Second-order bounds on the dipole moment μ_z of silanol

Silanol, H₄OSi, has the SMILES O[SiH3], whose order numbers its heavy atoms. The conformer taken has these (x, y, z) in Å and their images under x → −x: O1 (0, −0.06, −1.27), Si2 (0, −0.16, 0.38), H on O1 (0, 0.81, −1.67), H on Si2 (−1.21, −0.90, 0.81), H on Si2 (0, 1.21, 0.95). Ĥ is the Coulomb Hamiltonian of 8 electrons (18 more are frozen) in 7 orbitals: 2a″² 9a′² 10a′² 3a″² of Hartree–Fock (RHF) in cc-pVDZ, and the span of their 3 most occupied MP2 natural virtuals. Its rounded integrals define a finite-basis problem, not the continuum one. Energies are in Eh, with totals counted from E(RHF) = −366.151 Eh. The Fock levels are 2a″ −0.549 (62% on O1), 9a′ −0.548 (62% on O1), 10a′ −0.471 (59% on H), 3a″ −0.450 (52% on H), 11a′ 0.508 (52% on Si2), 4a″ 0.791 and 12a′ 0.807. Percentages are uncertified weights of orbitals on atoms (all H together) and, below, of vectors in excitations i → a of the RHF determinant (only the largest are listed).

ψ is the lowest of 254 ¹A′ states (in Cs), and A is the dipole moment μ_z, Σqz over all charges q, about the centre of nuclear charge (in D). Operators are projected on these states. Enclose ⟨A⟩ in ψ with a width quadratic in the error of the trial states φ: the normalized Møller–Plesset wavefunctions through a given order. A sharp floor under the second level may be used. Bounds are rounded outwards. Widths are taken from the printed bounds; other table entries, intermediate steps and diagnostics use unrounded values.

As exceptions, shares of the width and ratios quoted in the text come from the printed numbers. The bound s on the sine of φ's angle to ψ is rounded up.

The one-electron matrix of A has the rounded eigenvalues −4.71, −4.36, −3.98, 1.58, 2.62, 4.63, 5.38, and the frozen electrons add −0.36. Filling the unrounded ones from either end with 4 pairs gives A₋ = −23.4 ≤ A ≤ A₊ = 28.1. The second ¹A′ level (94% 10a′ → 11a′), rounded down, is β = 0.671. A verified Cholesky factorization of Ĥ − β plus a rank-one term proves that only ψ lies below it (this step needs the whole matrix, and is not timed below). Let E and a be the means in φ, r = (Ĥ − E)φ, σ = ‖r‖ and f = (A − a)φ. By Temple and Eckart, the sine of φ's angle to ψ is at most s = σ/√(σ² + (β − E)²).

For x ⊥ φ, subtracting [Ĥ, |x⟩⟨φ| − |φ⟩⟨x|] from A leaves ⟨A⟩ unchanged since ψ is an eigenstate (the hypervirial theorem). In φ, the mean becomes a′ = a − 2⟨r, x⟩ and the spread ρ = ‖f − Kx‖, where K is Ĥ − E projected off φ. Splitting ψ along and across φ then puts ⟨A⟩ between a′ ∓ 2sρ + s²(A∓ − a′ ∓ 2σ‖x‖), and solving Kx ≈ f removes the term linear in s.

Order 2 has E = −0.0427 and σ = 0.02012, so s = 0.02012/√(0.02012² + 0.7137²) ≈ 0.0282. It has a = 0.1680, ‖f‖ = 2.890 and ⟨r, f⟩ = −0.000134. On f, K has mean 1.1105 and root mean square 1.1266, so the best multiple is x = (1.1105/1.1266²) f = 0.875 f, with ρ = 2.890×√(1 − (1.1105/1.1266)²) ≈ 0.487. With x minimizing ρ among m vectors f, Kf, …:
m | ms | ρ | ‖x‖ | a′ | 2sρ | lower | upper
0 | – | 2.89 | 0 | 0.1680 | 0.163 | −0.02 | 0.36
1 | 0.4 | 0.487 | 2.53 | 0.1682 | 0.0274 | 0.122 | 0.218
2 | 2 | 0.190 | 2.64 | 0.1697 | 0.0107 | 0.140 | 0.203
4 | 3 | 0.0379 | 2.68 | 0.1707 | 0.00214 | 0.149 | 0.196
8 | 5 | 0.00196 | 2.69 | 0.1709 | 0.000111 | 0.151 | 0.194
16 | 7 | 2.08×10⁻⁶ | 2.69 | 0.1709 | 1.17×10⁻⁷ | 0.152 | 0.194

At m = 4 the bounds are 0.1707 − 0.00214 − 0.000794×(23.57 + 0.11) and 0.1707 + 0.00214 + 0.000794×(27.93 + 0.11). The two terms in ρ are then 9.1% of the width, against 86% at m = 0. The last x is 40% 3a″ → 4a″, 33% 10a′ → 12a′ and 15% 9a′ → 12a′, and its largest contributions to a′ − a are −0.0035 (3a″ → 4a″), 0.0033 (10a′ → 12a′) and 0.0026 (9a′ → 12a′).

Diagonalization gives 0.1706571, from which these errors are counted. Each row uses the first m within 15% of its best width, and the last column divides its width by 0.0605, the distance from RHF's 0.2312 to the uncertified true 0.1707 (A₋ or A₊ marks a bound no better than that):
φ | dimension | σ | s | error of a | of the last a′ | width at m = 0 | m used | lower | upper | relative width
RHF | 1 | 0.301 | 0.409 | 0.061 | 0.040 | 15 | 2 | −4.3 | 5.4 | 160
order 1 | 49 | 0.0660 | 0.0925 | 0.025 | 0.0013 | 1.6 | 4 | −0.05 | 0.43 | 7.9
order 2 | 218 | 0.0201 | 0.0282 | −0.0027 | 0.00020 | 0.38 | 4 | 0.149 | 0.196 | 0.78
order 3 | 254 | 0.00673 | 0.00943 | −0.0018 | 2.5×10⁻⁵ | 0.12 | 8 | 0.1685 | 0.1732 | 0.078
order 4 | 254 | 0.00232 | 0.00326 | −0.00041 | 3.0×10⁻⁶ | 0.039 | 8 | 0.17040 | 0.17097 | 0.0094
order 6 | 254 | 0.000301 | 0.000422 | 4.2×10⁻⁶ | 5.2×10⁻⁸ | 0.0050 | 16 | 0.1706529 | 0.1706622 | 0.00015

From order 1 to order 6, s falls 220-fold, the plain width 320-fold and the corrected one 52000-fold. The RHF value, 0.23124515, is first excluded by order 2, and order 6 proves that correlation in this space lowers ⟨A⟩ by 0.0605829 to 0.0605923 D. ⟨A⟩ is positive, as order 2 is the first to prove. Of the uncertified shift, −0.0605, changes of occupation (chiefly 2a″ −0.012, 9a′ −0.012, 3a″ −0.013, 4a″ +0.017 and 12a′ +0.015) supply 0.0145. The other −0.0750 is off-diagonal, A_pq times the density matrix, with its largest terms from 2a″–3a″ (2×4.23×(−0.00428) ≈ −0.036), 9a′–10a′ (2×2.92×(−0.00481) ≈ −0.028) and 3a″–4a″ (2×1.44×(−0.00700) ≈ −0.020).

Changing O1–Si2 from 1.65 Å (moving its two sides rigidly), with new orbitals, order 6 gives:
O1–Si2 | RHF | range | s | m | ρ | a′ | lower | upper
1.40 Å | −1.007 | [−21.7, 17.9] | 0.00046 | 16 | 2.1×10⁻⁶ | −1.0397230 | −1.0397272 | −1.0397191
1.90 Å | 1.383 | [−26.7, 32.1] | 0.00050 | 16 | 4.6×10⁻⁶ | 1.275771 | 1.275764 | 1.275779
2.20 Å | 2.611 | [−30.8, 36] | 0.00083 | 16 | 1.0×10⁻⁵ | 2.384014 | 2.383991 | 2.384037
2.60 Å | 3.905 | [−36.5, 40.6] | 0.0031 | 16 | 0.00018 | 3.12718 | 3.12682 | 3.12752

So ⟨A⟩ rises at each step from 1.40 Å to 2.60 Å, and it has opposite signs at 1.40 Å and 1.65 Å.